Completing the square for a cubic potential on the line

(a) A particle on the line has H = −d²/dx² + V with V = |x|³/4 + 4x² + |x|/2 (ħ²/2m = 1). E₀ is its lowest energy. Bound E₀ from below by factorizing H, and from above by a trial state.
(b) As in (a), with V = 4|x|³ + 4x² + |x|/2.
(c) As in (a), with V = 9|x|³ + 4x² + |x|/2.

Bounds are rounded outwards (lower ones down, upper ones up). Gaps, and the percentages by which bounds miss, come from the rounded numbers as printed.

(a) The ground state has no node, so work among even states. By symmetry all formulas are written for x > 0.

For real W(x), integrating ‖ψ′ + Wψ‖² by parts gives H = A†A + U, with A = d/dx + W and U = V + W′ − W² (W(0) = 0 leaves no boundary term). As A†A ≥ 0, E₀ ≥ inf U, and a number lies under U if the difference can be written with no negative term.

With W = ax, U = x³/4 + (4 − a²)x² + x/2 + a, and inf U is largest near a = 2.17. For W = 13x/6,
  W′ = 13/6 and W² = 169x²/36
  U = x³/4 − 25x²/36 + x/2 + 13/6
  U − 13/6 = x³/4 − 25x²/36 + x/2 = (1/4)x(x − 25/18)² + 23x/1296 ≥ 0
so E₀ ≥ 13/6 > 2.16666.

Upper bound. The mean energy of any trial state is at least E₀. The state ψ = e^(−a²x²/2) has ⟨xⁿ⁺²⟩/⟨xⁿ⟩ = (n + 1)/(2a²) and ⟨x⟩ = 1/(√π·a), and kinetic energy a²/2. So ⟨H⟩ = a²/2 + 1/(4√π·a³) + 2/a² + 1/(2√π·a), which has a minimum near a = 1.47, and a = 22/15 gives E₀ ≤ 242/225 + 3375/(42592√π) + 225/242 + 15/(44√π) < 2.24236.

So 2.16666 ≤ E₀ ≤ 2.24236, a gap of 3.4% of the zero-point energy. Numerically (uncertified) E₀ ≈ 2.242252. On the same scale the lower bound misses it by 3.4%, and the upper by 0.0048%. In the numerical state, ⟨A†A⟩ makes up under 1% of E₀ − 13/6 and ⟨U − 13/6⟩ the rest.

(b) With W = ax, U = 4x³ + (4 − a²)x² + x/2 + a, and inf U is largest near a = 2.68. For W = 8x/3,
  W′ = 8/3 and W² = 64x²/9
  U = 4x³ − 28x²/9 + x/2 + 8/3
  U − 131/50 = 4x³ − 28x²/9 + x/2 + 7/150 = 4x(x − 5/12)² + (2/9)(x − 7/16)² + 119/28800 ≥ 0
so E₀ ≥ 131/50 = 2.62.

Upper bound. The state ψ = e^(−a²x²/2) has ⟨xⁿ⁺²⟩/⟨xⁿ⟩ = (n + 1)/(2a²) and ⟨x⟩ = 1/(√π·a), and kinetic energy a²/2. So ⟨H⟩ = a²/2 + 4/(√π·a³) + 2/a² + 1/(2√π·a), which has a minimum near a = 1.71, and a = 17/10 gives E₀ ≤ 289/200 + 4000/(4913√π) + 200/289 + 5/(17√π) < 2.7624.

So 2.6200 ≤ E₀ ≤ 2.7624, a gap of 5.2% of the zero-point energy. Numerically (uncertified) E₀ ≈ 2.75988. On the same scale the lower bound misses it by 5.1%, and the upper by 0.091%. In the numerical state, ⟨A†A⟩ makes up 8% of E₀ − 131/50 and ⟨U − 131/50⟩ the other 92%.

(c) With W = ax, U = 9x³ + (4 − a²)x² + x/2 + a, and inf U is largest near a = 3.16. For W = 3x,
  W′ = 3 and W² = 9x²
  U = 9x³ − 5x² + x/2 + 3
  U − 47/16 = 9x³ − 5x² + x/2 + 1/16 = 9x(x − 1/3)² + (x − 1/4)² ≥ 0
so E₀ ≥ 47/16 > 2.937.

Upper bound. The state ψ = e^(−a²x²/2) has ⟨xⁿ⁺²⟩/⟨xⁿ⟩ = (n + 1)/(2a²) and ⟨x⟩ = 1/(√π·a), and kinetic energy a²/2. So ⟨H⟩ = a²/2 + 9/(√π·a³) + 2/a² + 1/(2√π·a), which has a minimum near a = 1.88, and a = 15/8 gives E₀ ≤ 225/128 + 512/(375√π) + 128/225 + 4/(15√π) < 3.248.

So 2.937 ≤ E₀ ≤ 3.248, a gap of 9.6% of the zero-point energy. Numerically (uncertified) E₀ ≈ 3.2412. On the same scale the lower bound misses it by 9.4%, and the upper by 0.21%. In the numerical state, ⟨A†A⟩ makes up 15% of E₀ − 47/16 and ⟨U − 47/16⟩ the other 85%.